Intermediate Hamiltonians for a Gaussian shell

In the continuum in three dimensions, H = −∇² + V(r) (ħ = 1, mass ½), with V(r) = −40e^(−(r − 5)²). Bound the lowest level E with ℓ = 2 and with ℓ = 3, by splitting off a solvable Coulomb Hamiltonian H₀ and projecting the rest on N functions. Errors, in brackets, are relative to the binding energy.

Bounds are rounded outwards (lower ones down, upper ones up), and the Sturmians' κ and Z in the safe direction. Errors come from the printed numbers.

Write H = H₀ + W with W > 0. By Cauchy–Schwarz, W ≥ Σ|i⟩(B⁻¹)ᵢⱼ⟨j| for any N functions, where Bᵢⱼ = ⟨i|1/W|j⟩. Bazley takes H₀'s lowest eigenstates, so the levels are bounded below by those of an N×N matrix, but capped at the first level of H₀ that is left out. Ritz's upper bound uses ⟨i|W|j⟩ in place of B⁻¹. Integrals and eigenvalues are enclosed in interval arithmetic, and errors are measured from the middle of a validated node count's interval. The tables give that matrix's lowest eigenvalue, the cap, and the resulting bounds.

For ℓ = 2, −33.81 < E < −33.80, and the next level is between −22.73 and −22.72. The base potential −213/r leaves W = 213/r − 40e^(−(r − 5)²). H₀'s levels begin −5041/4, −45369/64 and −453.69, and its first two reduced radial functions are r³e^(−71r/2) and (1 − 71r/8)r³e^(−213r/8). In the first, ⟨1/W⟩ ≈ 0.000462871, whose inverse 2160.43 replaces ⟨W⟩ ≈ 2520.50. For N = 2, with normalized functions, B ≈ [[0.000462871, −0.000149148], [−0.000149148, 0.000925742]] and B⁻¹ ≈ [[2278.73, 367.130], [367.130, 1139.36]].
N | matrix's lowest | cap | lower | Ritz | lower, next level
1 | 900.2 | −45369/64 | −709 (2000%) | 1261 (3830%) | −709 (3020%)
2 | 254.1 | −453.69 | −454 (1240%) | 305 (1000%) | −454 (1900%)
3 | 104.1 | −5041/16 | −316 (835%) | 119 (452%) | −316 (1290%)
4 | 51.30 | −45369/196 | −232 (586%) | 56.8 (268%) | −232 (921%)
6 | 17.06 | −5041/36 | −141 (317%) | 18.4 (154%) | −141 (520%)
The cap sets the lower bound on E at N = 1, 2, 3, 4 and 6.

Bound Coulomb states are not complete, but the Sturmians Sₙ, which are r³ e^(−κr) times Laguerre polynomials orthonormal in the weight 1/r, are. With a base −Z/r, they make H₀ + κ² diagonal, with entries 2κ(n + 3) − Z for n = 0, 1, …. Projecting W on Sₙ/r then proves E ≥ −κ² if that diagonal plus B⁻¹ is positive, and no omitted entry is negative. Any Z ≥ 202 keeps W positive, and Z is taken about as large as the omitted entries allow. The Ritz column uses its own κ, at which −κ² is its result. For N = 1, κ = 26.7 and Z = 213 give the entries −52.8 and 0.6, and B⁻¹ ≈ 213.000 lifts the first to 160. For N = 2, κ = 21.3 and Z = 213 give the entries −85.2, −42.6 and 0. Then B ≈ [[0.00469484, −1.31×10⁻¹⁴], [−1.31×10⁻¹⁴, 0.00469484]], and the sum [[127.800, 6×10⁻¹⁰], [6×10⁻¹⁰, 170.400]] has determinant 22000.
N | κ | Z | lower | Sturmian Ritz | time
1 | 26.7 | 213 | −713 (2010%) | none found | 40 ms
2 | 21.3 | 213 | −454 (1240%) | −3.1 (91%) | 0.2 s
3 | 17.8 | 213 | −317 (838%) | −4.7 (86%) | 0.3 s
4 | 15.22 | 213 | −232 (586%) | −6.6 (80%) | 0.4 s
6 | 11.84 | 213 | −141 (317%) | −10.8 (68%) | 0.8 s
From below, these Sturmians don't beat the best result with six bound states.

For ℓ = 3, −33.57 < E < −33.56, and the next level is between −22.48 and −22.47. With the base −213/r, H₀'s levels begin −45369/64, −453.69 and −5041/16, and its first two reduced radial functions are r⁴e^(−213r/8) and (1 − 213r/40)r⁴e^(−213r/10). In the first, ⟨1/W⟩ ≈ 0.000793493, whose inverse 1260.25 replaces ⟨W⟩ ≈ 1417.78. For N = 2, with normalized functions, B ≈ [[0.0007934934, −0.0002343531], [−0.0002343531, 0.001388613]] and B⁻¹ ≈ [[1326.36, 223.847], [223.847, 757.921]].
N | matrix's lowest | cap | lower | Ritz | lower, next level
1 | 551.4 | −453.69 | −454 (1250%) | 709 (2210%) | −454 (1920%)
2 | 187.7 | −5041/16 | −316 (841%) | 219 (752%) | −316 (1310%)
3 | 85.9 | −45369/196 | −232 (591%) | 97 (389%) | −232 (932%)
4 | 45.80 | −45369/256 | −178 (430%) | 50.2 (250%) | −178 (692%)
6 | 16.89 | −113.4225 | −113.5 (238%) | 18.1 (154%) | −113.5 (405%)
The cap sets the lower bound on E at N = 1, 2, 3, 4 and 6.

With Sturmians, the entries are 2κ(n + 4) − Z. For N = 1, κ = 21.3 and Z = 213 give the entries −42.6 and 0, and B⁻¹ ≈ 213.000 lifts the first to 170. For N = 2, κ = 17.8 and Z = 213 give the entries −70.6, −35 and 0.6. Then B ≈ [[0.00469484, −6.88×10⁻¹⁴], [−6.88×10⁻¹⁴, 0.00469484]], and the sum [[142.400, 3.12×10⁻⁹], [3.12×10⁻⁹, 178.000]] has determinant 25000.
N | κ | Z | lower | Sturmian Ritz | time
1 | 21.3 | 213 | −454 (1250%) | none found | 50 ms
2 | 17.8 | 213 | −317 (844%) | −4.1 (88%) | 0.3 s
3 | 15.22 | 213 | −232 (591%) | −6.0 (82%) | 0.3 s
4 | 13.32 | 213 | −178 (430%) | −8.0 (76%) | 0.4 s
6 | 10.65 | 213 | −113.5 (238%) | −12.6 (62%) | 0.6 s
From below, these Sturmians don't beat the best result with six bound states.